Which of these steps are valid? Checking proposed lower bounds for the ²S energy of Fe¹⁹⁺

In Fe¹⁹⁺, N = 7 electrons move around a fixed nucleus of charge Z = 26. In atomic units their nonrelativistic Hamiltonian is H = Σ h_i + Σ 1/r_ij, with h = −½∇² − Z/r and the second sum over the 21 pairs. We bound E, the lowest energy with total spin S = 1/2, orbital angular momentum L = 0 and even parity, in the continuum and not just in a basis set. H conserves those and the z components of S and L, so we fix them all. States and levels of H always mean those of this sector. Working is shown rounded, but the final bounds have been verified in interval arithmetic from the exact integrals. Bounds on E are rounded outwards, and other bounds may be too. Some working uses unrounded values, so its last digits may not match, and a number printed as zero may only be small.

Shells and pairs
The levels of h are −Z²/2n², which is −338 for the K shell (1s) and −84.5 for the L shell (2s and 2p). Call everything orthogonal to them external, or X. There h ≥ −Z²/18 = −37.6. The lowest occupation of the shells is K²L⁵, with a one-electron energy of −(13/8)Z² = −1098.5. Its only ²S term comes from the configuration 1s² 2s 2p⁴. Call it Φ. Here are the hydrogenic pair states, with the mean number of pairs that Φ has in each.
pair | number | ⟨r₁₂⟩ | ⟨1/r₁₂⟩
1s² ¹S | 1 | 0.08413 | 16.25
1s2s ¹S | 1/2 | 0.2373 | 6.027
1s2s ³S | 3/2 | 0.2408 | 4.886
1s2p ¹P° | 2 | 0.1965 | 6.757
1s2p ³P° | 6 | 0.2070 | 5.869
2s² ¹S | 0 | 0.3256 | 3.910
2s2p ¹P° | 1 | 0.2587 | 4.977
2s2p ³P° | 3 | 0.3425 | 3.453
2p² ¹S | 4/3 | 0.2628 | 5.637
2p² ³P | 3 | 0.2776 | 4.266
2p² ¹D | 5/3 | 0.2717 | 4.814
The pairs 2s² ¹S and 2p² ¹S have the same symmetry. The element between them is 0.07260 for r₁₂.

The upper bound
Summed over the pairs, the repulsion is 16.25 + (1/2)·6.027 + (3/2)·4.886 + 2·6.757 + 6·5.869 + 4.977 + 3·3.453 + (4/3)·5.637 + 3·4.266 + (5/3)·4.814 = 119.0, so the hydrogenic state has the energy −979.5. With Z − q in place of Z in its orbitals, it has −(13/8)(Z² − q²) + 4.577(Z − q). That is least at q = 1.41, and gives E ≤ −982.7. Hydrogenic orbitals with the separate charges 25.6 for 1s, 24.2 for 2s and 22.9 for 2p, made orthogonal in order of n, give E ≤ −984.9.

A valid lower bound to start from
Bazley's inequality says that 1/r₁₂ ≥ Π(Π r₁₂ Π)⁻¹Π for any projector Π on pair states. For each pair we may choose Π according to where the other electrons are, since that commutes with everything that acts on the pair. Take Π to project on the KK, KL or LL pair states, whichever makes the number of K electrons 2. The resulting Hamiltonian conserves the occupation of the shells. With two K electrons, each pair within the K and L shells keeps a repulsion of 1/⟨r₁₂⟩. The exception is 2s² ¹S with 2p² ¹S, whose 2 × 2 matrix has to be inverted. That gives them 3.273 and 4.055, with −0.9044 between them. All other pairs keep nothing.

Φ keeps a repulsion of 11.89 + (1/2)·4.214 + (3/2)·4.152 + 2·5.090 + 6·4.831 + 3.865 + 3·2.919 + (4/3)·4.055 + 3·3.602 + (5/3)·3.681 = 94.4, which gives an energy of −1004.1. Each other occupation that occurs in the sector has a floor under its energy.
occupation | one-electron energy ≥ | lowest term | repulsion kept | floor
K²L⁴X | −1051.6 | 1s² 2s² 2p² with 1s² 2p⁴ ³P | 67.6 | −984.0
K²L³X² | −1004.6 | 1s² 2s² 2p with 1s² 2p³ ²P° | 47.8 | −956.8
Of the remaining occupations that symmetry doesn't rule out, K²L²X³ has the lowest floor, −926.0.
So −1004.2 ≤ E ≤ −984.9. Here, as exercises, are some proposals for other steps that a proof might take. We set them knowing the answers, and any of them may be wrong on purpose. An operator inequality has to hold in every state, so one test function can refute it, but only an argument can confirm it.

Proposal 1
Use Onsager's inequality, Σ 1/r_ij ≥ Σ (w∗σ)(r_i) − ½∫σ(w∗σ) − Nw(0)/2 for any charge σ, with w(r) = 1/(r + 0.14).
Check: This w is at most 1/r. The argument also needs the w-energy of the electrons minus σ to be nonnegative, so the Fourier transform of w must be nonnegative. This w is the integral over t > 0 of exp(−0.14t) exp(−tr), and exp(−tr) has the transform 8πt/(k² + t²)². So the step is valid. Its last term costs 7·7.14/2 = 25.0, where the whole repulsion of Φ is 119.

Proposal 2
Raise the floor under external d electrons. Count the d orbitals χ with radial part r² exp(−6.1r) along with the K and L shells. Then every d orbital orthogonal to all of these has ⟨h⟩ ≥ −26.
Check: χ has the weight 0.807 in 3d, at −37.6, and 0.185 in 4d, at −21.1. The combination of those two that is orthogonal to χ has ⟨h⟩ = −(0.185·37.6 + 0.807·21.1)/0.992 = −24.2. In the other direction, an orbital orthogonal to χ has a weight of at most 1 − 0.807 in 3d, and the rest is at −21.1 or above. So ⟨h⟩ ≥ −24.4 is valid, and so is the step.

Proposal 3
Let the pair state ψ = 2s2p ¹P° keep more, at the price of an attraction in every other pair state: 1/r₁₂ ≥ 4.67|ψ⟩⟨ψ| − κ(1 − |ψ⟩⟨ψ|), with κ = 10.
Check: This gives up 4.977 − 4.67 = 0.307 in ψ. Test it on f = [1 + c(r₁₂ − ⟨r₁₂⟩)]ψ, which keeps the electrons further apart and has ⟨ψ|f⟩ = 1. With u = ⟨r₁₂⟩⟨1/r₁₂⟩ − 1 = 0.288, its repulsion is ⟨1/r₁₂⟩ − 2cu + c²u⟨r₁₂⟩, and its weight outside ψ is c² times the variance of r₁₂, which is 0.0129. At the worst c, 1.41, we find that ψ must give up at least 0.288²/(0.288·0.259 + 10·0.0129) = 0.405. So the step is false. For a sufficient condition, the Schur complement shows that it is enough to give up 1/(1/Δ + κ/σ²), where Δ = ⟨1/r₁₂⟩ − 1/⟨r₁₂⟩ = 1.11 and σ² = 14.7 is the variance of 1/r₁₂. That comes to 0.632, so the step becomes valid with 4.34 in place of 4.67.

Proposal 4
Carry our bound over to the same term of Ca¹³⁺ by scaling, which gives −1004.2·(20/26)² = −594.3.
Check: With lengths in units of 1/Z, H/Z² is a fixed one-electron operator plus 1/Z times the repulsion. So E/Z² can only fall as Z rises, and a lower bound on it carries over to smaller charges only. A trial state for Ca¹³⁺, with the charges 19.6 for 1s, 18.2 for 2s and 16.9 for 2p, made orthogonal in order of n, has the energy −563.9. So the step is valid, and leaves a window of 30.3.

Proposal 5
Give both ψ = 1s2s ³S and the excited pair ψ′ = 1s3s ³S some repulsion, with 1/r₁₂ ≥ 3.73|ψ⟩⟨ψ| + 1.6|ψ′⟩⟨ψ′|.
Check: The mean distances are 0.2408 and 0.5235, whose inverses are 4.15 and 1.91, so each term would be valid alone. But the two states have the same symmetry, and r₁₂ has an element of size 0.0683 between them. The sum is valid exactly if the 2 × 2 matrix of r₁₂ is at most diag(1/3.73, 1/1.6). The diagonal margins are 0.0273 and 0.101, and their geometric mean, 0.0526, has to be at least that element. So the step is false. The second coefficient would have to come down to 1/(0.5235 + 0.0683²/0.0273) = 1.44.

Proposal 6
Sharpen Bazley's inequality for the KL and LL pairs of Φ, by letting a pair that leaves its shells attract with strength κ = 10. Those pairs now lose Δ = 20.3 of their repulsion, and the parts of ψ/r₁₂ that leave their shells have a total squared norm of σ² = 252. The Schur complement cuts the loss to 1/(1/Δ + κ/σ²) = 11.2. Since −984.0 − κ is still high enough, E ≥ −995.2.
Check: The inequality for each pair is right. But a state pays κ once for every pair whose removal leaves the same shells as removing one of those pairs from K²L⁵. The lowest floor after paying is that of K²L⁴X, which has six such pairs, and falls to −984.0 − 6·10 = −1044.0. So the step is unproved, and that floor is all that it gives.

Proposal 7
Bound the repulsion from above by the kinetic energy, so as to control a term of the wrong sign. For singlet pairs such as 1s² ¹S, use 1/r₁₂ ≤ 0.031(−½∇₁² − ½∇₂²) + 8.9.
Check: In that state the two sides are 16.2 and 29.9. The pair's kinetic energy is that of its centre of mass, which can be as small as we like, plus −∇² in the relative position. A singlet's relative motion has even angular momentum, at least l = 0. So we need the lowest such level of the hydrogenic operator −0.031∇² − 1/r, which is −1/(4·0.031) = −8.06, to be at least −8.9. The step is valid.

Proposal 8
Turn a pair term into a one-electron term. If there are n L electrons, the number of pairs among them is at least 4n − 9.5.
Check: There are n(n − 1)/2 pairs. In Φ that is 10, against 10.5. Completing the square for any real n would need the constant 4.5²/2 = 10.125. But n is a whole number, and 4n − n(n − 1)/2 is then at most 10, which it reaches at n = 4. So the step is false.